Consistent marginals for the spin-(½, 1) Heisenberg two-leg ladder with four-spin exchange

Each cell n ∈ ℤ has spins aₙ and bₙ of lengths ½ and 1 (ħ = 1), and

H = Σₙ [aₙ·aₙ₊₁ + bₙ·bₙ₊₁ + 2 aₙ·bₙ + (aₙ·aₙ₊₁)(bₙ·bₙ₊₁)].

Bound the ground-state energy per cell, e, by requiring a cluster's density matrix to look translation invariant.

Gaps and percentages come from the printed, rounded numbers, unless stated otherwise.

On the consecutive sites b₁, a₂, b₂, a₃, b₃ (written b₁…b₃), sharing each term equally among its copies gives

K = a₂·a₃ + (1/2) (b₁·b₂ + b₂·b₃) + a₂·b₂ + a₃·b₃ + (a₂·a₃)(b₂·b₃),

whose translates add up to H. The lowest sectors of K begin at −2.371 for total spin 0 (4 multiplets), −2.897901 for 1 (9) and −2.195 for 2 (8). So e ≥ −2.89791 (bounds are verified and rounded outwards). Averaged over translations, the true state has the same reduced density matrix (marginal) on b₁a₂b₂ and b₂a₃b₃, and minimizing ⟨K⟩ under that condition raises the bound to −2.8096. To see what matters, each row below requires one more operator to have the same mean on all its copies in the cluster. Each was picked for its gain and simplicity, from up to 13 tried at that step.

operator | copies' means in the previous optimal density matrix | e ≥ | part of the full gain so far | lost if only this row is dropped (from unrounded values)
bₙ·aₙ₊₁ | 0.48, 0.34 | −2.84941 | 55% | 2%
aₙ·bₙ | −0.71, −0.90 | −2.8261 | 81% | 3%
{aₙ₊₁·bₙ, bₙ·bₙ₊₁} (anticommutator) | −1.42, −1.30 | −2.8137 | 95% | 9%
(bₙ·bₙ₊₁)² | 2.089, 2.127 | −2.8131 | 96% | 4%
bₙ·bₙ₊₁ | −1.209, −1.182 | −2.8118 | 98% | 3%
{bₙ·bₙ₊₁, bₙ₊₁·aₙ₊₁} (anticommutator) | 1.872, 1.899 | −2.8096 | 100% | 2%

The multipliers of these conditions add terms that cancel between translates. Rounded, they give the certificate

K′ = a₂·a₃ − 0.22 b₁·b₂ + 1.22 b₂·b₃ + 1.66 a₂·b₂ + 0.34 a₃·b₃ + (a₂·a₃)(b₂·b₃) − 0.68 b₁·a₂ + 0.68 b₂·a₃ − 0.74 {a₂·b₁, b₁·b₂} + 0.74 {a₃·b₂, b₂·b₃} − 0.4 (b₁·b₂)² + 0.4 (b₂·b₃)² − 0.2 {b₁·b₂, b₂·a₂} + 0.2 {b₂·b₃, b₃·a₃}.

The lowest sectors of K′ begin at −2.795 for total spin 0, −2.8100 for 1 and −2.800 for 2. So e ≥ −2.8100. The last row's −2.8096 uses the multipliers before rounding, in a separate certificate.

Matrix-product states of bond dimension χ give e ≤ −2.583 (χ = 2), −2.672 (χ = 4), −2.696 (χ = 8), −2.702 (χ = 16) and −2.703 (χ = 32). The best product state found has −2.000, so the correlation energy is about 0.703. The table's three lower bounds impose no condition, equal means for the terms of H, and equal marginals. The gap from the third to −2.703 is given relative to the correlation energy.

best cluster tried of each length | states | no condition | terms of H | marginals | gap | time
b₁…b₃ | 108 | −2.89791 | −2.849 | −2.8096 | 15% | 0.1 s
b₁…a₄ | 216 | −2.970 | −2.849 | −2.780 | 11% | 0.1 s
a₁…a₄ | 432 | −2.926 | −2.8094 | −2.772 | 9.8% | 0.2 s
a₁…b₄ | 1296 | −2.851 | −2.787 | −2.772 | 9.8% | 0.4 s
b₁…b₅ | 3888 | −2.8118 | −2.753 | −2.737 | 4.8% | 7 s

Hence −2.737 ≤ e ≤ −2.703. The lower bound comes from the marginals on b₁…b₅, by a separate certificate that is not printed. On b₁…b₅, operators outside H close 32% of the gap left at −2.753.

uncertified mean | optimum on 5 spins | on 9 | trial state
aₙ·aₙ₊₁ | −0.154 | −0.171 | −0.158
bₙ·bₙ₊₁ | −1.191 | −1.103 | −1.085
aₙ·bₙ | −0.907 | −0.920 | −0.904
(aₙ·aₙ₊₁)(bₙ·bₙ₊₁) | 0.349 | 0.377 | 0.346
bₙ·aₙ₊₁ | 0.400 | 0.388 | 0.378
{aₙ₊₁·bₙ, bₙ·bₙ₊₁} | −1.389 | −1.378 | −1.343
(bₙ·bₙ₊₁)² | 2.107 | 2.014 | 1.997
{bₙ·bₙ₊₁, bₙ₊₁·aₙ₊₁} | 1.877 | 1.772 | 1.699

The optimum has entropy 1.71 bits on b₁…b₃ but 2.04 on b₁a₂b₂, a drop that no translation-invariant state can have. On b₁…b₅ the drop is 0.45 bits.

With coefficient g on O = (aₙ·aₙ₊₁)(bₙ·bₙ₊₁), equal marginals within a₁…b₄ and freshly optimized trial states with χ ≤ 16 give:

g | e ≥ | e ≤ | product state | gap | ⟨O⟩ at the optimum | in the trial state
0.25 | −3.110 | −3.010 | −2.188 | 12% | 0.498 | 0.464
0.5 | −2.989 | −2.898 | −2.125 | 12% | 0.468 | 0.432
1 | −2.772 | −2.702 | −2.000 | 10% | 0.398 | 0.346
1.5 | −2.594 | −2.559 | −1.875 | 5.1% | 0.312 | 0.215
2 | −2.571 | −2.500 | −1.774 | 9.8% | −0.041 | 0.020